The transverse-field Ising model on an elongated square pyramid, at Γ = 3

With Pauli matrices on 9 sites, H = C − Γ Σ Xᵢ and C = Σ J ZᵢZⱼ over 16 bonds:
J = 2 on 1–9, 2–9, 3–4, 3–7, 4–8
J = 1 on 1–2, 1–4, 1–5, 2–3, 2–6, 3–9, 4–9, 5–8, 6–7, 7–8
J = −1 on 5–6
Bound the lowest energy E₀.

Bounds are rounded outwards (lower ones down, upper ones up), and the values g(b) are rounded down before they are summed. Errors come from the printed bounds.

C is least, −13, in 8 configurations, such as {2,4,5,7} down, which frustrates 1–9, 3–9, 5–6. So −13 − 9×3 = −40 ≤ E₀ ≤ −27, the energy with every X = 1. Give each site half of its bonds' energy, of size at most ½Σ|J|. Xᵢ anticommutes with that, so E₀ ≥ −2×√(3² + 1.5²) − 2×√(3² + 2²) − 2×√(3² + 2.5²) − 3×√(3² + 3²) ≥ −34.458.

No off-diagonal element is positive, so E₀ ≥ min Hψ/ψ over configurations, for any ψ > 0 (Barta). Take ψ = r^(C/2) with r = 0.868. If flipping site i raises C by 2bᵢ, then Hψ/ψ = Σ g(bᵢ) with g(b) = −b/2 − 3×0.868ᵇ, which is at least −4.284 at b = 6, −3.979 at 5, −3.703 at 4, −3.462 at 3, −3.261 at 2, −3.104 at 1, −3 at 0, −2.957 at −1, −2.982 at −2, −3.088 at −3, −3.285 at −4, −3.589 at −5, −4.015 at −6. The worst configuration at each value of C:
C | configurations | down spins of the worst | Hψ/ψ
−13 | 8 | {2,4,5,7} | g(6) + g(5) + 3g(4) + 3g(1) + g(0) ≥ −31.684
−11 | 12 | {2,4,7} | g(6) + g(5) + 2g(4) + g(3) + g(2) + g(0) + 2g(−1) ≥ −31.306
−9 | 10 | {1,2,4,5,6,7} | 4g(4) + g(2) + 2g(1) + 2g(−1) ≥ −30.195
−7 | 24 | {1,2,4,6,7} | 3g(4) + 2g(2) + 2g(1) + g(−1) + g(−3) ≥ −29.884
−5 | 58 | {4,5,6,7} | g(6) + g(4) + g(3) + 2g(2) + g(1) + g(−1) + g(−3) + g(−4) ≥ −30.405
−3 | 88 | {4,5,7} | g(6) + 2g(4) + g(2) + g(1) + 2g(−1) + g(−4) + g(−5) ≥ −30.843
−1 | 80 | {4,7} | g(6) + g(4) + 2g(2) + g(1) + g(−1) + g(−3) + g(−4) + g(−5) ≥ −30.532
1 | 64 | {2,7} | g(5) + g(4) + g(3) + g(0) + g(−1) + 2g(−2) + g(−3) + g(−6) ≥ −30.168
3 | 50 | {1,2} | 2g(3) + g(2) + 2g(1) + 4g(−4) ≥ −29.533
5 | 40 | {4,5} | g(6) + g(2) + g(1) + g(−1) + g(−2) + g(−3) + 2g(−4) + g(−5) ≥ −29.835
7 | 38 | {5,6,7} | g(3) + g(2) + g(1) + g(0) + g(−2) + 2g(−3) + 2g(−6) ≥ −30.015
9 | 20 | {5,7} | g(4) + g(1) + g(0) + g(−1) + g(−2) + g(−3) + g(−5) + 2g(−6) ≥ −30.453
11 | 10 | {5,6} | 2g(3) + 2g(−2) + 2g(−3) + 3g(−6) ≥ −31.109
13 | 4 | {6,7} | g(2) + g(−1) + 2g(−2) + 2g(−3) + g(−5) + 2g(−6) ≥ −29.977
17 | 4 | {5} | g(1) + g(−2) + 2g(−3) + g(−4) + g(−5) + 3g(−6) ≥ −31.181
19 | 2 | {} | 2g(−1) + 2g(−4) + 2g(−5) + 3g(−6) ≥ −31.707
So Barta's bound is E₀ ≥ −31.707.

The eigenvector certifies −29.47258 ≤ E₀ ≤ −29.47257. It has mean X ≈ 0.90, and weight ≈ 0.12 on the 8 minima of C. Optimized Barta and Rayleigh bounds, with sizes counted after symmetry, and errors from that upper end relative to the 2.47257 that it gains below −27:
  log ψ ∝ C (1 parameter): −31.686 (90%) and −29.377 (3.9%)
  a weight per bond (10 parameters): −31.127 (67%) and −29.402 (2.9%)
  + ZᵢZⱼ at distance 2 (18 parameters, 0.1 s): −29.866 (16%) and −29.4685 (0.16%)
  + all ZᵢZⱼ (20 parameters): −29.689 (8.8%) and −29.4711 (0.059%)
  + any function of each bᵢ (31 parameters): −29.581 (4.4%) and −29.47194 (0.025%)
Minimizing ⟨H⟩ subject only to ⟨O†O⟩ ≥ 0 needs no enumeration. It gives −29.646 (7.0%; 65 moments) with O spanned by 1 and single Paulis, −29.646 (7.0%; 160 moments) with bond ZZ too and −29.4779 (0.22%; 1071 moments, 0.9 s) with all bond strings.

The two simple lower bounds at other fields, each retuned, with wC shared out among the sites and the rest bounded by C's minimum:
Γ | w | anticommutation ≥ | r | Barta ≥ | E₀ ≤
0.25 | 0.1 | −14.81 | 0.58 | −13.80 | −13.38
1 | 0.35 | −20.16 | 0.741 | −17.52 | −15.96
10 | 1 | −92.56 | 0.9531 | −91.71 | −90.74